Consistent marginals for the spin-(½, 1) Heisenberg comb with a field along x

Each cell n ∈ ℤ has spins aₙ and bₙ of lengths ½ and 1 (ħ = 1), and

H = Σₙ [aₙ·aₙ₊₁ + aₙ·bₙ − 0.75 (aˣₙ + bˣₙ)].

Bound the ground-state energy per cell, e, by requiring a cluster's density matrix to look translation invariant.

Gaps and percentages come from the printed, rounded numbers, unless stated otherwise.

On the consecutive sites a₁, b₁, a₂, b₂, a₃ (written a₁…a₃), sharing each term equally among its copies gives

K = (1/2) (a₁·a₂ + a₂·a₃ + a₁·b₁ + a₂·b₂) − (1/4) (aˣ₁ + aˣ₂ + aˣ₃) − (3/8) (bˣ₁ + bˣ₂),

whose translates add up to H. The lowest of the 72 levels of K is −1.6992. So e ≥ −1.700 (bounds are verified and rounded outwards). Averaged over translations, the true state has the same reduced density matrix (marginal) on a₁b₁a₂ and a₂b₂a₃, and minimizing ⟨K⟩ under that condition raises the bound to −1.472. To see what matters, each row below requires one more operator to have the same mean on all its copies in the cluster. Each was picked for its gain and simplicity, from up to 13 tried at that step. Any last rows that gained almost nothing are left out.

operator | copies' means in the previous optimal density matrix | e ≥ | part of the full gain so far | lost if only this row is dropped (from unrounded values)
aˣₙ | −0.15, −0.22, 0.38 | −1.560 | 61% | 18%
aₙ·bₙ | −0.79, −0.35 | −1.522 | 78% | 5%
aˣₙbˣₙaˣₙ₊₁ | −0.056, −0.109 | −1.510 | 83% | 7%
bˣₙaˣₙ₊₁ | −0.004, −0.074 | −1.502 | 87% | 7%
bˣₙ | 0.727, 0.655 | −1.493 | 91% | 4%
aˣₙbˣₙ | −0.169, −0.179 | −1.490 | 92% | 1%

The multipliers of these conditions add terms that cancel between translates. Rounded, they give the certificate

K′ = 0.5 a₁·a₂ + 0.5 a₂·a₃ + 0.15 a₁·b₁ + 0.85 a₂·b₂ − 0.35 aˣ₁ − 0.6 aˣ₂ + 0.2 aˣ₃ − 0.15 bˣ₁ − 0.6 bˣ₂ + 0.5 aˣ₁bˣ₁aˣ₂ − 0.5 aˣ₂bˣ₂aˣ₃ + 0.35 bˣ₁aˣ₂ − 0.35 bˣ₂aˣ₃ + 0.4 aˣ₁bˣ₁ − 0.4 aˣ₂bˣ₂.

The lowest of the 72 levels of K′ is −1.4953. So e ≥ −1.496. The last row's −1.490 uses the multipliers before rounding, and the full −1.472 uses all the conditions, in separate certificates.

Matrix-product states of bond dimension χ give e ≤ −1.430 (χ = 2), −1.445 (χ = 4), −1.447 (χ = 8) and −1.448 (χ = 16 to 32). The best product state found has −1.152, so the correlation energy is about 0.296. The table's three lower bounds impose no condition, equal means for the terms of H, and equal marginals. The gap from the third to −1.448 is given relative to the correlation energy.

best cluster tried of each length | states | no condition | terms of H | marginals | gap | time
a₁b₁a₂ | 12 | −1.948 | −1.663 | −1.663 | 73% | 0.3 s
a₁…b₂ | 36 | −1.594 | −1.594 | −1.594 | 49% | 0.02 s
a₁…a₃ | 72 | −1.700 | −1.515 | −1.472 | 8.1% | 0.07 s
b₁…a₄ | 216 | −1.770 | −1.515 | −1.462 | 4.7% | 1 s

Hence −1.462 ≤ e ≤ −1.448. The lower bound comes from the marginals on b₁…a₄, by a separate certificate that is not printed. On b₁…a₄, operators outside H close 79% of the gap left at −1.515.

uncertified mean | optimum on 5 spins | on 6 | trial state
aₙ·aₙ₊₁ | −0.330 | −0.318 | −0.238
aₙ·bₙ | −0.625 | −0.607 | −0.755
aˣₙ | −0.042 | −0.039 | −0.058
bˣₙ | 0.731 | 0.754 | 0.665
aˣₙbˣₙaˣₙ₊₁ | −0.058 | −0.058 | −0.031
bˣₙaˣₙ₊₁ | −0.012 | −0.020 | −0.014
aˣₙbˣₙ | −0.153 | −0.143 | −0.201

The optimum has entropy 1.29 bits on a₁…a₃ but 1.52 on a₁b₁a₂, a drop that no translation-invariant state can have. On b₁…a₄ the drop is 0.38 bits.

With coefficient g on O = aˣₙ + bˣₙ, equal marginals within a₁…a₃ and freshly optimized trial states with χ ≤ 16 give:

g | e ≥ | e ≤ | product state | gap | ⟨O⟩ at the optimum | in the trial state
−0.375 | −1.279 | −1.257 | −0.881 | 5.9% | 0.493 | 0.500
−0.75 | −1.472 | −1.448 | −1.152 | 8.1% | 0.689 | 0.607
−1.125 | −1.780 | −1.732 | −1.486 | 20% | 0.894 | 0.866
−1.5 | −2.135 | −2.080 | −1.864 | 25% | 0.994 | 0.978
−2.25 | −2.945 | −2.868 | −2.736 | 58% | 1.157 | 1.120